A particle in a polyiamond of 13 triangles

▲A ·· ▲B ·· ▲C ··
▼D ▲E ▼F ▲G ▼H ▲I
·· ▼J ▲K ▼L ▲M ··

These equilateral triangles of side 1 are joined along their common edges. Bound the lowest eigenvalue λ₁ of the continuum −∇² with hard walls. Where is the particle?

Bounds are rounded outwards (lower ones down, upper ones up), and the tabulated levels μ are rounded down. Gaps come from the printed bounds.

The area is 13√3/4, so Faber–Krahn gives λ₁ ≥ 3.227. Along the three lattice directions, chord lengths ℓ are at most (3, 3, 3) in G; (3, 3, 2) in E, F, H, K and L; (3, 2, 2) in J. Each chord costs at least π²/ℓ², |∇ψ|² is 2/3 of the three squared derivatives' sum, and no triangle, listed or not, has a smaller Σ1/ℓ² than the first, so λ₁ ≥ (2π²/3)(1/9 + 1/9 + 1/9) ≥ 2.193.

Crouzeix–Raviart functions are linear on each triangle and match only at edge midpoints. Their lowest level μ obeys μu = 16u − 4s, where s sums u over the other edges of an edge's two triangles. By Collatz–Wielandt, the largest s/u for any positive u on the 13 inner edges bounds μ from below:

edge | u | s | s/u ≤
AD | 13 | 40 | 3.077
BF | 48 | 68 + 83 = 151 | 3.146
CH | 33 | 71 + 33 = 104 | 3.152
DE | 40 | 13 + 68 + 44 = 125 | 3.125
EF | 68 | 48 + 40 + 44 + 83 = 215 | 3.162
EJ | 44 | 40 + 68 + 29 = 137 | 3.114
FG | 83 | 48 + 68 + 71 + 75 = 262 | 3.157
GH | 71 | 33 + 83 + 75 + 33 = 224 | 3.155
GL | 75 | 83 + 71 + 45 + 38 = 237 | 3.160
HI | 33 | 33 + 71 = 104 | 3.152
JK | 29 | 44 + 45 = 89 | 3.069
KL | 45 | 75 + 29 + 38 = 142 | 3.156
LM | 38 | 75 + 45 = 120 | 3.158

So μ ≥ 16 − 4×215/68 = 57/17, from EF. Liu's bound 1/λ₁ ≤ 1/μ + (0.1893h)² allows for what such functions miss on triangles of side h. With h = 1 it gives λ₁ ≥ 2.993. From above, take a continuous piecewise linear ψ with these values on the lattice with h = 1/2, where dots lie on the wall:

     ·       ·       ·
   ·   ·   ·   ·   ·   ·
 ·   2   ·   8   ·   3   ·
   ·   7  15  16   9   3   ·
     ·  13  20  16   ·   ·   ·
       ·  11  13   7   ·
         ·   ·   ·   ·   ·

With Σψ² = 1861 and Σψψ′ = 3877 over neighbouring pairs, λ₁ ≤ 32(5583 − 3877)/(5583 + 3877) ≤ 5.771. On finer meshes, the same two methods give:

h | edges | μ | lower | upper | gap/upper | time
1/2 | 65 | 4.248 | 4.092 | 5.764 | 29% | 6 ms
1/4 | 286 | 4.595 | 4.548 | 5.147 | 12% | 10 ms
1/8 | 1196 | 4.735 | 4.722 | 4.952 | 4.6% | 30 ms
1/16 | 4888 | 4.7929 | 4.789 | 4.882 | 1.9% | 0.2 s (also bounding λ₂ to λ₅)

Given λ₂ ≥ 10.2 from the last mesh, Lehmann–Goerisch with 1389 quartic functions narrows this to 4.83483 ≤ λ₁ ≤ 4.83524.

From the largest down, the probabilities in the best trial state, and in brackets those of the Crouzeix–Raviart eigenvector at h = 1 (both uncertified), are G 22.9% (25.7%), F 20.3% (20.0%), L 15.7% (13.3%), E 15.6% (11.4%), K 8.8% (4.1%), J 8.7% (3.7%), H 4.1% (10.6%), D 1.3% (2.4%), B 1.1% (3.3%), M 0.8% (2.1%), C 0.3% (1.6%), I 0.3% (1.6%) and A 0.1% (0.2%).